A particle in a floor plan of 13 rectangles

· · · · A ·
· · · B C ·
· · · D E F
· G · H I ·
J K L M · ·

The columns are 4, 2, 4, 2, 3 and 2 wide, and the rows, from the top, 3, 2, 3, 2 and 2 high. Bound the lowest eigenvalue λ of the continuum −∇² in the lettered region, with ψ = 0 on its walls. How is the kinetic energy shared between the directions?

Bounds, including the ranges in percent, are rounded outwards (lower ones down, upper ones up). Gaps and those ranges come from the printed bounds.

Enlarging the region lowers λ, so the enclosing 17×12 box gives λ ≥ π²(1/289 + 1/144) ≥ 0.1026. Rounding it into a disc of the same area 78 also lowers it (Faber–Krahn), so λ ≥ 2.4048²π/78 ≥ 0.2329. Along a wall-to-wall chord of length ℓ, the kinetic energy is at least π²/ℓ² per unit probability. Summed over the axis-parallel chords through a point, 1/ℓ² is 1/144 + 1/81 = 25/1296 in M; 1/100 + 1/49 = 149/4900 in E; 1/81 + 1/49 = 130/3969 in D; 1/100 + 1/25 = 1/20 in C and I; 1/81 + 1/25 = 106/2025 in B and H; 1/144 + 1/16 = 5/72 in K; and no less in A, F, G, J and L. So λ ≥ 25π²/1296 ≥ 0.1903.

The inscribed 5×7 rectangle BCDEHI gives λ ≤ 74π²/1225 ≤ 0.5963. A better trial state mixes the normalized ground states of three rectangles, each extended by zero: u₁ on BCDEHI (5×7, level 0.5963), u₂ on ACEI (3×10, level 1.196) and u₃ on DEF (7×3, level 1.299). Where they overlap, (∫uᵢuⱼ, ∫∇uᵢ·∇uⱼ) is (0.619, 0.306) for u₁u₂; (0.685, 0.277) for u₁u₃; (0.485, 0.146) for u₂u₃. These are rounded to the safe side, and ψ = 10u₁ + u₂ + 2u₃ has ∫ψ² ≥ 146.72 and ∫|∇ψ|² ≤ 83.806, so λ ≤ 0.5712.

Hersch's method gives each shared edge its own number p, and adds p∫ψ² over that edge to the energy on one side and −p∫ψ² on the other, which changes nothing in total. Each rectangle then separates into intervals with these Robin coefficients at their ends (∞ at walls), and λ is at least the lowest rectangle's level. The table gives each interval's two coefficients and its ground state, with rounded constants and coordinates measured within the rectangle, and adds up the exact levels, each rounded down.

rectangle | x ends: ground state | y ends: ground state | level ≥
A | (∞, ∞): sin(πx/3) | (−0.8, ∞): sinh(0.786(3−y)) | 1.096 − 0.618 = 0.478
B | (∞, −0.45): sin(0.271x) | (−0.2, ∞): sin(0.632(2−y)) | 0.073 + 0.399 = 0.472
C | (0.45, ∞): sin(0.712(3−x)) | (−0.34, 0.8): sinh(0.179(2−y) + 0.23) | 0.506 − 0.033 = 0.473
D | (∞, −0.26): sin(0.572x) | (0.29, 0.2): cos(0.379y − 0.65) | 0.327 + 0.143 = 0.470
E | (0.26, 0.86): sin(0.505(3−x) + 0.53) | (0.44, 0.34): cos(0.464y − 0.76) | 0.255 + 0.215 = 0.470
F | (−0.86, ∞): sinh(0.790(2−x)) | (∞, ∞): sin(πy/3) | −0.625 + 1.096 = 0.471
G | (∞, ∞): sin(πx/2) | (−1.42, ∞): sinh(1.41(2−y)) | 2.467 − 1.988 = 0.479
H | (∞, −0.18): sin(0.650x) | (1.04, −0.29): sin(0.221y + 0.21) | 0.423 + 0.048 = 0.471
I | (0.18, ∞): sin(0.618(3−x)) | (∞, −0.44): sin(0.296y) | 0.382 + 0.087 = 0.469
J | (∞, −1.41): sinh(1.41x) | (∞, ∞): sin(πy/2) | −1.988 + 2.467 = 0.479
K | (1.41, −1.01): sinh(1.00x + 0.89) | (∞, 1.42): sin(1.22y) | −1.008 + 1.480 = 0.472
L | (1.01, −1.41): cosh(1.41x + 0.90) | (∞, ∞): sin(πy/2) | −1.989 + 2.467 = 0.478
M | (1.41, ∞): sin(1.22(2−x)) | (∞, −1.04): sinh(1.00y) | 1.476 − 1.007 = 0.469

Hence λ ≥ 0.469, set by I and M. Subdividing tightens this. Each row below uses the optimal p on its grid for the lower bound, and Rayleigh–Ritz with piecewise biquadratic functions for the upper one. Graded parts grow as 1:3:5:… from both ends.

parts per side | numbers p | functions | lower | upper | gap/upper | time
1 | 14 | 29 | 0.471 | 0.512 | 8.0% | 6 ms
2 equal | 80 | 161 | 0.480 | 0.507 | 5.3% | 20 ms
4 equal | 368 | 737 | 0.490 | 0.504 | 2.8% | 40 ms
8 equal | 1568 | 3137 | 0.4969 | 0.5028 | 1.2% | 0.2 s
8 graded | 1568 | 3137 | 0.4995 | 0.5023 | 0.56% | 0.2 s
16 graded | 6464 | 12929 | 0.50136 | 0.50215 | 0.16% | 0.6 s

The certificate's 0.469 closes 88% of the gap between Faber–Krahn's 0.2329 and the upper bound 0.50215.

Let T be the ground state's kinetic energy along the x axis. Multiplying that term by t is the same as dividing lengths along the axis by √t, and the new level is at most 0.50215 + (t − 1)T.

t | lower | upper | hence
0.25 | 0.23632 | 0.23697 | T ≤ 0.355
0.64 | 0.38339 | 0.38438 | T ≤ 0.330
0.81 | 0.4402 | 0.4414 | T ≤ 0.327
1.21 | 0.5651 | 0.5667 | T ≥ 0.299
1.44 | 0.6329 | 0.6347 | T ≥ 0.297
4 | 1.3016 | 1.3051 | T ≥ 0.266

With 0.50136 ≤ λ ≤ 0.50215, T is 59% to 66% of λ along x (the best trial state has 62.3%).